Josephson array at offset charge 2/5 on the honeycomb bilayer: moment bootstrap

On the infinite honeycomb bilayer (one layer directly above the other), each site has a phase θ and an integer charge n = −i∂/∂θ. A site has 3 in-plane bonds and 1 interlayer bond. With ν = n − 2/5 and θ_ij = θ_i − θ_j,
H = ½ Σ ν_i² − 0.05 Σ_in-plane cos θ_ij − 0.025 Σ_interlayer cos θ_ij.
Bound the ground-state energy per site, e.

Bounds and proved ranges are rounded outwards (lower ends down, upper ends up). Gaps come from the rounded bounds.

A first lower bound is an uncertainty relation. Let C + iS = 0.05 Σ_in-plane exp i(θ − θ_j) + 0.025 exp i(θ − θ_interlayer) around a site, so that C² + S² ≤ 0.030625. For A = ν − i(0.9)S, A†A ≥ 0 reads ν² ≥ 0.9C − 0.81S². A site's energy is at least ½ν² − ½C ≥ 0.405C² − 0.05C − 3969/320000, so e ≥ −0.014. Using instead ν² ≥ 0.16 and C ≤ 0.175 gives −0.0075.

Trial states give the upper bounds 0.08 from mean-field theory, which has n = 0; 0.07907 from a product of clusters of 4 sites. A pair gas starts from n = 0 everywhere, with energy 0.08. Exciting a bond to the normalized first-order correction to its two sites costs Δ = 1, with matrix element τ = 0.03536 and 0.01768 on in-plane and interlayer bonds. Let ψ be the square root of a distribution that excites disjoint bonds with weight y² each, y = 0.035 and 0.018. As ψ ≥ 0 and no off-diagonal element of H is positive, other hops can be dropped, and a bond that is excited with probability w adds at most w(Δ − 2τ/y). The monomer–dimer recursion gives w ≥ 0.001216 and 0.0003215. With 3/2 and 1/2 bonds per site that adds at most −0.00201, so e ≤ 0.07799.

The bootstrap works with the moments of a large periodic lattice's ground state, which stays a ground state when averaged over the space group, complex conjugation and the global phase. Let 1 be a neighbour of site 0 across an in-plane bond and 2 be a neighbour across an interlayer bond, with a prime for another such neighbour, and average over the choices. Products are Weyl-ordered. Then
e = ½⟨ν²⟩ − 0.075⟨cos(θ₀ − θ₁)⟩ − 0.0125⟨cos(θ₀ − θ₂)⟩.
Minimizing this under constraints that the ground state obeys gives a lower bound. For any operators O, the matrix ⟨O†O′⟩ is positive (positivity), and ⟨[H, O]⟩ = 0 (stationarity). As no O can lower the energy, the matrix G(O, O′) = ½⟨O†[H, O′] + O′†[H, O]⟩ is positive too (stability). For example,
⟨[H, ν₀ exp i(θ₀ − θ₁)]⟩ = −0.025 − 0.05⟨cos(θ₁ − θ₁′)⟩ − 0.0125⟨cos(θ₁ − θ₂)⟩ − ⟨ν₀ν₁ cos(θ₀ − θ₁)⟩ + ⟨ν₀² cos(θ₀ − θ₁)⟩ + 0.025⟨cos(2θ₀ − 2θ₁)⟩ + 0.05⟨cos(2θ₀ − θ₁ − θ₁′)⟩ + 0.0125⟨cos(2θ₀ − θ₁ − θ₂)⟩ = 0
⟨[H, ν₀ exp i(θ₀ − θ₂)]⟩ = −0.0125 − 0.075⟨cos(θ₁ − θ₂)⟩ − ⟨ν₀ν₂ cos(θ₀ − θ₂)⟩ + ⟨ν₀² cos(θ₀ − θ₂)⟩ + 0.0125⟨cos(2θ₀ − 2θ₂)⟩ + 0.075⟨cos(2θ₀ − θ₁ − θ₂)⟩ = 0
G(exp(iθ), exp(iθ)) = 1/2 + ⟨ν⟩
G(exp(−iθ), exp(−iθ)) = 1/2 − ⟨ν⟩
G(exp i(θ₀ − θ₁), exp i(θ₀ − θ₁)) = 1

The first rung is positivity for the operators 1, ν₀, and ν_j and exp ±iθ_0j for the 4 neighbours j of site 0. Later rungs add stationarity and stability, which grow with the moments in use, and these groups of operators (not counting any that the first rung has):
phases (29 operators): exp iθ within three steps
far (33 operators): ν and exp iθ_ij on bonds with an end within one step
two-step (30 operators): exp iθ_ik for two-step paths ijk that contain site 0
doubles (44 operators): exp 2iθ_ij on bonds at site 0, and exp ±i(θ_ji + θ_jk) for paths ijk that contain site 0
kicks (52 operators): exp iθ_i times 1, ν_i, ν_j or exp iθ_ij, and adjoints, on the same bonds
currents (16 operators): ν_i exp ±iθ_ij there
integers: ⟨O†N(N − 1)O′⟩ is positive for phase factors O, as N = n₀ or n₀ + n_j is a whole number
Each dual certificate is checked in interval arithmetic. Its residual is controlled by a priori bounds from ⟨ν²⟩ ≤ 0.34, which holds because e is at most the energy of n = 0.

Each row keeps the earlier constraints. Where there was a choice, the first column shows the gap that each candidate would leave, and the best was taken. Gaps to 0.07799 are relative to the best trial state's gain over the state n = 0, which is 0.08 − 0.07799 = 0.00201.
gap if added | added | moments | largest matrix | e ≥ | gap | seconds (other candidates excluded)
– | first rung | 19 | 14 | −0.00921 | 4338% | 0.02
phases 4338%, far 4293%, two-step 4127%, doubles 4130%, kicks 4007%, currents 4009%, integers 803%, stationarity 4338%, stability 4338% | integers | 86 | 14 | 0.06184 | 803% | 0.02
phases 772%, far 747%, two-step 494%, doubles 704%, kicks 144%, currents 105%, stationarity 741%, stability 803% | currents | 93 | 30 | 0.07588 | 105% | 0.03
phases 91%, far 92%, two-step 73%, doubles 93%, kicks 91%, stationarity 57%, stability 105% | stationarity | 93 | 30 | 0.07684 | 57% | 0.04
phases 49%, far 50%, two-step 43%, doubles 40%, kicks 44%, stability 57% | doubles | 250 | 74 | 0.07718 | 40% | 0.2
phases 34%, far 36%, two-step 25%, kicks 34%, stability 40% | two-step | 486 | 104 | 0.07748 | 25% | 0.6
phases 25%, far 24%, kicks 25%, stability 25% | far | 666 | 137 | 0.07751 | 24% | 1
phases 24%, kicks 24%, stability 24% | phases | 676 | 137 | 0.07751 | 24% | 1
kicks 24%, stability 24% | stability | 742 | 137 | 0.07751 | 24% | 2
– | kicks | 817 | 137 | 0.07751 | 24% | 2
The last rung has 61 stationarity equations. Its gap is 3985% without integers, 61% without stationarity, 48% without currents, 35% without doubles, 30% without two-step, 25% without far and still 24% without any one of phases, stability or kicks.

Some optimal moments of the first and last rungs follow. They are uncertified, and quantities at an optimum use their unrounded values. Extremizing a moment on the last rung, with the energy held below the best trial state's, proves a range for it. A dash marks a first-rung moment that isn't in e.
moment | first rung | last rung | proved range
⟨ν⟩ | – | −0.37 | −0.41 to −0.27
⟨ν²⟩ | 0.017 | 0.169 | 0.163 to 0.189
⟨cos(θ₀ − θ₁)⟩ | 0.20 | 0.08 | 0.04 to 0.19
⟨cos(θ₀ − θ₂)⟩ | 0.20 | 0.06 | 0.006 to 0.18
⟨ν₀ν₁⟩ | – | 0.142 | 0.073 to 0.159
⟨cos(2θ₀ − 2θ₁)⟩ | – | 0.003 | −0.012 to 0.018
The bounds leave open whether the mean charge ⟨n⟩ = ⟨ν⟩ + 2/5 is exactly 0. In all, 0.07751 ≤ e ≤ 0.07799.

With integers, currents, stationarity, doubles and two-step added, at other Josephson couplings:
factor | e ≥ | trial state's e | ⟨ν⟩
1/4 | 0.0798725 | 0.0798732 | −0.40001 to −0.39998
1/2 | 0.0794835 | 0.0794933 | −0.40002 to −0.39949
2 | 0.050 | 0.064 | −0.36 to 0.12
4 | −0.030 | −0.001 | −0.31 to 0.24